Borromean windows of AABC and its parts, in exponential wells

Particles move in the three-dimensional continuum at zero total momentum, with H = Σkᵢpᵢ² + gΣxᵢⱼ v(rᵢⱼ), p = −i∇ and v(r) = −exp(−r). Here k = ħ²/2m is 1 for A, 1/5 for B and 1/4 for C, and x is 1.3 for AA, 1 for AB, 0.89 for AC and 0.19 for BC. Like particles are bosons. For AAB, AAC, ABC and AABC, numbered as written, bound the critical g above which H has negative spectrum. Which can be bound while none of their parts is?

Bounds are rounded outwards (lower ones down, upper ones up), which can only narrow a proved window. The table's ratios come from the printed bounds, and are also rounded outwards.

Counting nodes at zero energy shows that p² + gv first binds at g₀ ∈ [1.4457, 1.4458]. So a pair binds at g₀(kᵢ + kⱼ)/x, which is in [2.224, 2.225] for AA, [1.734, 1.735] for AB, [2.030, 2.031] for AC and [3.424, 3.425] for BC.
If the kinetic energy T is at least Σaᵢⱼpᵢⱼ², with each pᵢⱼ conjugate to rᵢⱼ, then H ≥ 0 for g ≤ g₀ min(a/x). The naive shares (kᵢ + kⱼ)/(number of bodies − 1) drop each pair's overall motion, and Hall and Post's (kᵢ + kⱼ)(mᵢ + mⱼ)/Σm do not. Better still, take a simplex with squared edges Dᵢⱼ, put (Dⱼₗ − Dᵢₗ)/2Dᵢⱼ of each spectator's pₗ into pᵢⱼ, match T whenever pᵢ = −pⱼ and the rest vanish, and tune D until a is nearly proportional to x. Shares and their equations are exact rationals, used unrounded, and decimals of a/x are rounded down. In the other direction, a trial state has negative energy above g = ⟨T⟩/⟨−Σxv⟩.

AAB. For AA and AB, the naive a/x = (10/13, 3/5) gives 0.867, and Hall and Post's (0.4395, 36/35) gives only 0.635. Edges D₁₂ = 36 and D₁₃ = 25 give p₁₂ = (p₁ − p₂)/2 and p₁₃ = (p₁ − p₃)/2 − (11/50)p₂. Matching needs
a₁₂ + (648/625) a₁₃ = 2
(1/4) a₁₂ + (674/625) a₁₃ = 6/5
so T = (713/640) p₁₂² + (875/1024) (p₁₃² + p₂₃²). Now a/x ≥ (0.8569, 0.8544), and nothing binds up to 1.235. A Gaussian with ⟨r²⟩ ≈ (19.1, 13.5) has ⟨T⟩ ≤ 0.4152 and ⟨Σxv⟩ ≤ −0.2213, so its energy is negative from g = 1.877.

AAC. For AA and AC, the naive a/x = (10/13, 0.7022) gives 1.015, and Hall and Post's (20/39, 1.170) gives only 0.741. Edges D₁₂ = 51 and D₁₃ = 38 give p₁₂ = (p₁ − p₂)/2 and p₁₃ = (p₁ − p₃)/2 − (13/76)p₂. Matching needs
a₁₂ + 0.9006 a₁₃ ≈ 2
(1/4) a₁₂ + 1.1082 a₁₃ ≈ 1.25
so T ≈ 1.235 p₁₂² + 0.8493 (p₁₃² + p₂₃²). Now a/x ≥ (0.9500, 0.9543), and nothing binds up to 1.373. A Gaussian with ⟨r²⟩ ≈ (17.9, 13.7) has ⟨T⟩ ≤ 0.4341 and ⟨Σxv⟩ ≤ −0.2079, so its energy is negative from g = 2.089.

ABC. For AB, AC and BC, the naive a/x = (3/5, 0.7022, 45/38) gives 0.867, and Hall and Post's (18/25, 0.7022, 81/38) gives 1.015. Edges D₁₂ = 42, D₁₃ = 48 and D₂₃ = 36 give p₁₂ = (p₁ − p₂)/2 − (1/7)p₃, p₁₃ = (p₁ − p₃)/2 − (1/16)p₂ and p₂₃ = (p₂ − p₃)/2 + (1/12)p₁. Matching needs
a₁₂ + 0.3164 a₁₃ + 0.1736 a₂₃ ≈ 1.2
0.4133 a₁₂ + a₁₃ + 0.3403 a₂₃ ≈ 1.25
0.1276 a₁₂ + 0.1914 a₁₃ + a₂₃ ≈ 0.45
so T ≈ 0.9120 p₁₂² + 0.8125 p₁₃² + 0.1782 p₂₃². Now a/x ≥ (0.9119, 0.9128, 0.9376), and nothing binds up to 1.318. A Gaussian with ⟨r²⟩ ≈ (14.6, 16.5, 12.6) has ⟨T⟩ ≤ 0.2833 and ⟨Σxv⟩ ≤ −0.1414, so its energy is negative from g = 2.004.

AABC. For AA, AB, AC and BC, the naive a/x = (20/39, 2/5, 0.4681, 15/19) gives 0.578, and Hall and Post's (0.2797, 0.6545, 0.6384, 1.937) gives only 0.404. Edges D₁₂ = 78, D₁₃ = 56, D₁₄ = 62 and D₃₄ = 42 give p₁₂ = (p₁ − p₂)/2, p₁₃ = (p₁ − p₃)/2 − (11/56)p₂ − (5/28)p₄, p₁₄ = (p₁ − p₄)/2 − (4/31)p₂ − (7/62)p₃ and p₃₄ = (p₃ − p₄)/2 + (1/14)(p₁ + p₂). Matching needs
a₁₂ + 0.9700 a₁₃ + 0.7914 a₁₄ ≈ 2
(1/4) a₁₂ + 1.0922 a₁₃ + 0.3759 a₁₄ + (9/49) a₃₄ ≈ 1.2
(1/4) a₁₂ + 0.4608 a₁₃ + 1.1376 a₁₄ + (16/49) a₃₄ ≈ 1.25
0.2066 a₁₃ + 0.2997 a₁₄ + a₃₄ ≈ 0.45
so T ≈ 0.8780 p₁₂² + 0.6702 (p₁₃² + p₂₃²) + 0.5963 (p₁₄² + p₂₄²) + 0.1328 p₃₄². Now a/x ≥ (0.6754, 0.6701, 0.6699, 0.6990), and nothing binds up to 0.968. A Gaussian with ⟨r²⟩ ≈ (19.0, 13.9, 15.3, 10.7) has ⟨T⟩ ≤ 0.5237 and ⟨Σxv⟩ ≤ −0.3553, so its energy is negative from g = 1.474.

Sums of correlated Gaussians (their number and time in brackets) give upper bounds. The last column is the critical g relative to the g at which one of the cluster's pairs first binds, so it is at most 1.
cluster | critical g ≥ | ≤, small basis | ≤, large basis | ratio
AAB | 1.235 | 1.492 (8, 0.1 s) | 1.482 (32, 1.2 s) | [0.711, 0.855]
AAC | 1.373 | 1.667 (8, 0.2 s) | 1.655 (32, 1.0 s) | [0.676, 0.816]
ABC | 1.318 | 1.602 (8, 0.1 s) | 1.579 (32, 0.7 s) | [0.759, 0.911]
AABC | 0.968 | 1.253 (10, 0.3 s) | 1.242 (48, 6.7 s) | [0.557, 0.717]
AAB is bound with no bound part for 1.482 < g ≤ 1.734. AAC is bound with no bound part for 1.655 < g ≤ 2.030. ABC is bound with no bound part for 1.579 < g ≤ 1.734. AABC has negative spectrum before any pair does, but AAB is only excluded up to 1.235, so which of them binds first is undecided.